Bounds on ground-state correlations in the Hubbard model with correlated hopping on the triangular lattice at n = 1

Spin-½ electrons move on an infinite two-dimensional lattice. The bond vectors, in the lattice basis, are (1,0), (0,1), (1,1). Each site has six bonds.

  H = Σ_bonds [−t T_ij + κ(X_ij + X_ji)] + Σ_sites U d_i,

with T_ij = Σ_σ (c†_iσ c_jσ + h.c.), n_i = n_i↑ + n_i↓, d_i = n_i↑ n_i↓ and X_ij = Σ_σ (c†_iσ c_jσ + h.c.) n_i,−σ. Here t = 1, κ = 0.6 and U = 4. There is n = 1 electron per site, and e is the ground-state energy per site. What can be proved about ⟨d(00)⟩ and ⟨S(00)·S(01)⟩, with S_i the spin at i, and about other local means, in any ground state averaged over the translations and point symmetries of H? Sites are named by position, so 10 is the site at (1,0).

Bounds and proved ranges are rounded outwards (lower ends down, upper ends up), and a tiny safety margin can shift even round values. Percentages and ratios come from the printed numbers.

Averaging also over spin rotations changes none of the means bounded here. The state's expectation values (moments) have the given density, and obey four more kinds of constraint. Minimizing and maximizing a mean over all symmetric moments that do so is a semidefinite program, whose dual certifies the range.

Positivity: ⟨O†O⟩ ≥ 0 for every O on one bond, and for all linear combinations of the following. Operators are taken from windows: those of radius 0 to 3, counted in bonds, around the site 00 hold 1, 7, 19 and 37 sites. The largest supplies c_i; b_i. That of radius 1 supplies S_i; {n_i, n_i²}; c_i c_i; c†_i c_j; c_i c_j; ñ_i c_j; S_i c_j; c†_i c_j c_j; S_i S_j; S_i c_l. Here a pair i, j is a bond; l is two bonds from i; ñ_i = n_i − 1; b_iσ = (2n_i,−σ − 1)c_iσ. Adjoints and all spin components are included. Positivity is also imposed for all O on the sites 00 01 10 11. These involve 706 moments and give e ≥ −0.384.

Energy: a ground state lies below every trial state. Uncorrelated sites, filled at random so as to minimize just the on-site terms, have energy 0. A Hartree–Fock state in a tripled cell (local spins up to 0.47, hardly any net spin) gives e ≤ −0.137. Separate strips holding 5/6 of the bonds, in matrix-product states of bond dimension 120, give e ≤ −0.145. So the moments' energy is held below −0.145.

Stationarity: ⟨[H, O]⟩ = 0 for every number-conserving O. A search among O of low degree gave one independent equation with no new moments, raising the bound to −0.383.

Stability: the state is a ground state of H − μN for some chemical potential μ, so ⟨O†[H − μN, O]⟩ ≥ 0. This is imposed for linear combinations of one-site operators from the window of radius 1. Since μ is unknown, they have to conserve N. For Hermitian O it is the sum rule ⟨[O, [H, O]]⟩ ≥ 0, and with Y_ij = Σ_σ (c†_iσ c_jσ + h.c.)(n_i,−σ − n_j,−σ)²:
  O = d(00) gives −1.2⟨X(00,01)⟩ + 1.8⟨Y(00,01)⟩ ≥ 0;
  O = n(00) gives 6⟨T(00,01)⟩ − 7.2⟨X(00,01)⟩ ≥ 0.

The table has the proved ranges as constraints are added, and then as some are weakened again.
constraints | ⟨d(00)⟩ | ⟨S(00)·S(01)⟩ | seconds
single bonds and energy | 0.000 to 0.415 | −0.750 to 0.205 | <0.1
positivity and energy | 0.008 to 0.258 | −0.215 to 0.142 | 16
+ stationarity | 0.018 to 0.247 | −0.210 to 0.142 | 17
+ stability | 0.018 to 0.247 | −0.210 to 0.142 | 16
all four, with the mean-field ceiling −0.137 | 0.017 to 0.249 | −0.211 to 0.148 | 18
no energy ceiling | 0.000 to 0.501 | −0.212 to 0.250 | 13
no energy ceiling and no stability | 0.000 to 0.501 | −0.212 to 0.250 | 12
For ⟨d(00)⟩, stationarity narrows the range by 8.4%. With no ceiling it is 2.2 times as wide. For ⟨S(00)·S(01)⟩, stationarity narrows the range by 1.4%. With no ceiling it is 1.3 times as wide.

With all constraints, and P_ij = c†_i↑ c†_i↓ c_j↓ c_j↑ + h.c., the proved ranges are these, beside uncertified values.
mean | bonds apart | proved range | best trial state | mean field
⟨d(00)⟩ | 0 | 0.018 to 0.247 | 0.053 | 0.027
⟨T(00,01)⟩ | 1 | 0.047 to 0.587 | 0.231 | 0.224
⟨T(01,10)⟩ | 2 | −0.505 to 0.393 | −0.049 | 0.000
⟨T(00,20)⟩ | 2 | −0.530 to 0.465 | −0.028 | −0.047
⟨S(00)·S(01)⟩ | 1 | −0.210 to 0.142 | −0.122 | −0.116
⟨S(00)·S(20)⟩ | 2 | −0.661 to 0.239 | 0.008 | −0.112
⟨S(01)·S(10)⟩ | 2 | −0.351 to 0.237 | 0.023 | 0.223
⟨n(00) n(01)⟩ | 1 | 0.856 to 1.216 | 0.990 | 0.992
⟨n(00) n(20)⟩ | 2 | 0.585 to 1.409 | 0.999 | 1.000
⟨n(01) n(10)⟩ | 2 | 0.789 to 1.319 | 0.998 | 1.000
⟨P(00,01)⟩ | 1 | −0.075 to 0.156 | 0.010 | 0.008

The sign of the spin correlation is left open for ⟨S(00)·S(01)⟩, ⟨S(00)·S(20)⟩ and ⟨S(01)·S(10)⟩. The ranges exclude none of the mean-field values. The energy itself is known to 164% of the 0.145 gained over the uncorrelated sites: −0.383 ≤ e ≤ −0.145.